Effective mass along ∇x from the ground state's density, in a rectangular lattice with plane group pm

In the infinite continuum, H = −∇² + (∇²√ρ)/√ρ has ground state √ρ, where

ρ = 1 + 0.4 C₁ − 0.4 C₂ − 0.2 C₃
C₁ = cos y
C₂ = cos x
C₃ = cos x sin y

The coordinates are the phases of the reciprocal basis vectors, in which ∇² = ∂x² + 0.75∂y². For small k along ∇x the lowest band is φ|k|². Bound φ = m/m*, which is also a mean-field condensate's superfluid fraction at this density.

Bounds are rounded outwards (lower ones down, upper ones up). Percentages come from the printed numbers.

For periodic u, the state √ρ exp(iκ(x + u)) has energy κ²J, where J = ⟨ρ|∇(x + u)|²⟩ is a mean over the cell. The best u is exact to order κ², so φ = min J. Subdividing the cell proves 0.15 ≤ ρ ≤ 1.85, so φ ≥ 0.15. By Cauchy–Schwarz, any conserved current also gives a lower bound. A uniform one gives φ ≥ 1/⟨1/ρ⟩ ≥ 0.75, and straight streamlines (Leggett) the mean of each line's harmonic mean, φ ≥ 0.89. At fixed x, ρ averages to 1 − 0.4 cos x, so the best u(x) gives the harmonic mean of that, φ ≤ 0.917.

Any u has a residual r = ∇·ρ∇(x + u), and correcting it would lower J by exactly ⟨r (−∇·ρ∇)⁻¹ r⟩. Replacing ρ there by its extremes puts the minimum between J − R/0.15 and J − R/1.85, where R = ⟨r (−∇²)⁻¹ r⟩. These seven waves are needed, with −∇²f = tf:

wave | t | mean square
f₁ = sin x | 1 | 1/2
f₂ = sin x sin y | 1.75 | 1/4
f₃ = sin x cos y | 1.75 | 1/4
f₄ = sin 2x | 4 | 1/2
f₅ = sin x sin 2y | 4 | 1/4
f₆ = sin 2x sin y | 4.75 | 1/4
f₇ = sin 2x cos 2y | 7 | 1/4

∇x·∇C₁ = 0, ∇x·∇C₂ = −f₁ and ∇x·∇C₃ = −f₂. So u = 0 has r = 0.4 f₁ + 0.2 f₂ and R = 0.4²×(1/2)/1 + 0.2²×(1/4)/1.75 ≈ 0.08571, giving 0.428 ≤ φ ≤ 0.954, which gains nothing from below. Next vary u in f₁ and f₂.

−∇·(C₁∇f₁) = f₃
−∇·(C₂∇f₁) = f₄
−∇·(C₃∇f₁) = f₆
−∇·(C₁∇f₂) = (5/4) f₅
−∇·(C₂∇f₂) = (11/8) f₆
−∇·(C₃∇f₂) = (1/2) f₄ − (7/8) f₇

With coefficients c₁ and c₂, J = 1 − 0.4 c₁ − 0.1 c₂ + 0.5 c₁² + 0.4375 c₂². Near its minimum, u = 0.4 f₁ + 0.11 f₂ has J ≈ 0.9143 and
r = 0.0075 f₂ − 0.16 f₃ + 0.171 f₄ − 0.055 f₅ + 0.1405 f₆ − 0.01925 f₇.
Then R ≈ 0.00856 (its largest parts being 43% from f₃, 43% from f₄ and 12% from f₆), so 0.857 ≤ φ ≤ 0.910. The best u has the symmetry of ∇x·∇ρ, and all such waves up to a cutoff give:

symmetrized waves in u | J ≤ | φ ≥ | φ ≤ | width/(1 − φ) | time
3 with t ≤ 1.75 | 0.911 | 0.872 | 0.908 | 37% | 1 ms
8 with t ≤ 4.75 | 0.9035 | 0.8981 | 0.9031 | 5.1% | 0.9 ms
19 with t ≤ 12 | 0.90228 | 0.90159 | 0.90222 | 0.64% | 1 ms
43 with t ≤ 27.75 | 0.902094 | 0.902043 | 0.902090 | 0.048% | 1 ms
95 with t ≤ 55.75 | 0.90207983 | 0.90207893 | 0.90207976 | 0.00085% | 2 ms

So 1.1085494 ≤ m*/m ≤ 1.1085505. Second order in ρ − 1 gives 1 − 0.08571, which is provably too high, by about 12% of 1 − φ. Along ∇y, φ lies in [0.9061, 0.9062], so that direction is lighter.

Changing the modulation gives:

ρ | second order | certified φ
1 + 0.2 C₁ − 0.2 C₂ − 0.1 C₃ | 0.9786 | [0.9779, 0.9780]
1 − 0.4 C₂ − 0.2 C₃ | 0.9143 | [0.9087, 0.9088]
1 + 0.4 C₁ − 0.2 C₃ | 0.9943 | [0.9940, 0.9941]
1 + 0.4 C₁ − 0.4 C₂ | 0.9200 | [0.9108, 0.9109]